The bottom of a frustrated band on an infinite decorated chain of three sites per cell

The operator cᵢ† puts a particle on site i. H is the sum of h over all shifts of the site numbers by multiples of 3. Enclose the lowest one-particle energy E₀ for
  (a) h = (2c₁†c₂ − c₁†c₅ + 2c₂†c₃ + c₂†c₄ − c₂†c₅ + 2c₃†c₅ + h.c.) − c₁†c₁ − c₂†c₂ + c₃†c₃
  (b) h = (−c₁†c₂ + 2c₁†c₅ − c₂†c₃ + 2c₂†c₄ + 2c₂†c₅ − c₃†c₅ + h.c.) + c₁†c₁ + 2c₂†c₂
  (c) h = (c₁†c₂ − 2c₁†c₅ − 2c₂†c₃ − c₂†c₄ + c₂†c₅ − 2c₃†c₅ + h.c.) − c₂†c₂
  (d) h = (2c₁†c₂ − 2c₁†c₅ + c₂†c₃ + c₂†c₄ + 2c₂†c₅ − 2c₃†c₅ + h.c.) + c₃†c₃

Bounds are rounded outwards (lower ones down, upper ones up). Percentages come from the rounded numbers as printed.

(a) For amplitudes that gain a phase z = exp(ik) per cell, H becomes
  [−1, 2 − z + z⁻¹, 0]
  [2 − z⁻¹ + z, −1 − z − z⁻¹, 2 + 2z⁻¹]
  [0, 2 + 2z, 1]
Making every hopping negative can only lower E₀, as replacing ψ by |ψ| shows. The least ratio Hψ/ψ of any positive ψ is then a lower bound (Barta). With all hoppings negative and z = 1, (5, 8, 4) goes to (−37, −60, −28), so E₀ ≥ −15/2 = −7.5.

With the true signs, and x = cos k in [−1, 1], the leading minors of H + 6.1 are
  5.1
  4x² − 10.2x + 18.01 ≥ 11.81, least at x = 1
  28.4x² − 113.22x + 87.071 ≥ 2.251, least at x = 1
The last is never negative and the others are positive, so by Sylvester's criterion E₀ ≥ −6.1. But det(H + 6) = 28x² − 110x + 79 is −3 at x = 1, so a level lies below −6.

Hence −6.1 ≤ E₀ ≤ −6, a gap of 1.8% of the upper bound's depth below the spectrum's mean (at −1/3). Numerically (uncertified) E₀ ≈ −6.0578, so the upper bound has 58% of the slack.

(b) Now H(z) is
  [1, −1 + 2z + 2z⁻¹, 0]
  [−1 + 2z⁻¹ + 2z, 2 + 2z + 2z⁻¹, −1 − z⁻¹]
  [0, −1 − z, 0]
With all hoppings negative and z = 1, (5, 7, 3) goes to (−30, −45, −14), so E₀ ≥ −45/7 ≥ −6.43.

With the true signs, the leading minors of H + 5.8 are
  6.8
  −16x² + 35.2x + 52.04 ≥ 0.84, least at x = −1
  −92.8x² + 190.56x + 288.232 ≥ 4.872, least at x = −1
So E₀ ≥ −5.8. But det(H + 5.7) = −91.2x² + 184.96x + 274.963 is −1.197 at x = −1, so a level lies below −5.7.

Hence −5.8 ≤ E₀ ≤ −5.7, a gap of 1.5% of the upper bound's depth below the spectrum's mean (at 1). Numerically E₀ ≈ −5.7202, so the lower bound has 80% of the slack.

(c) Now H(z) is
  [0, 1 − 2z − z⁻¹, 0]
  [1 − 2z⁻¹ − z, −1 + z + z⁻¹, −2 − 2z⁻¹]
  [0, −2 − 2z, 0]
With all hoppings negative and z = 1, (5, 9, 5) goes to (−36, −67, −36), so E₀ ≥ −67/9 ≥ −7.45.

With the true signs, the leading minors of H + 5.8 are
  5.8
  −8x² + 17.6x + 25.84 ≥ 0.24, least at x = −1
  −46.4x² + 55.68x + 103.472 ≥ 1.392, least at x = −1
So E₀ ≥ −5.8. But det(H + 5.7) = −45.6x² + 53.58x + 95.703 is −3.477 at x = −1, so a level lies below −5.7.

Hence −5.8 ≤ E₀ ≤ −5.7, a gap of 1.9% of the upper bound's depth below the spectrum's mean (at −1/3). Numerically E₀ ≈ −5.7720, so the upper bound has 72% of the slack.

(d) Now H(z) is
  [0, 2 − 2z + z⁻¹, 0]
  [2 − 2z⁻¹ + z, 2z + 2z⁻¹, 1 − 2z⁻¹]
  [0, 1 − 2z, 1]
With all hoppings negative and z = 1, (5, 8, 3) goes to (−40, −66, −21), so E₀ ≥ −33/4 = −8.25.

With the true signs, the leading minors of H + 6.6 are
  6.6
  8x² + 30.4x + 30.56 ≥ 8.16, least at x = −1
  60.8x² + 257.44x + 199.256 ≥ 2.616, least at x = −1
So E₀ ≥ −6.6. But det(H + 6.5) = 60x² + 251x + 186.875 is −4.125 at x = −1, so a level lies below −6.5.

Hence −6.6 ≤ E₀ ≤ −6.5, a gap of 1.5% of the upper bound's depth below the spectrum's mean (at 1/3). Numerically E₀ ≈ −6.5618, so the upper bound has 62% of the slack.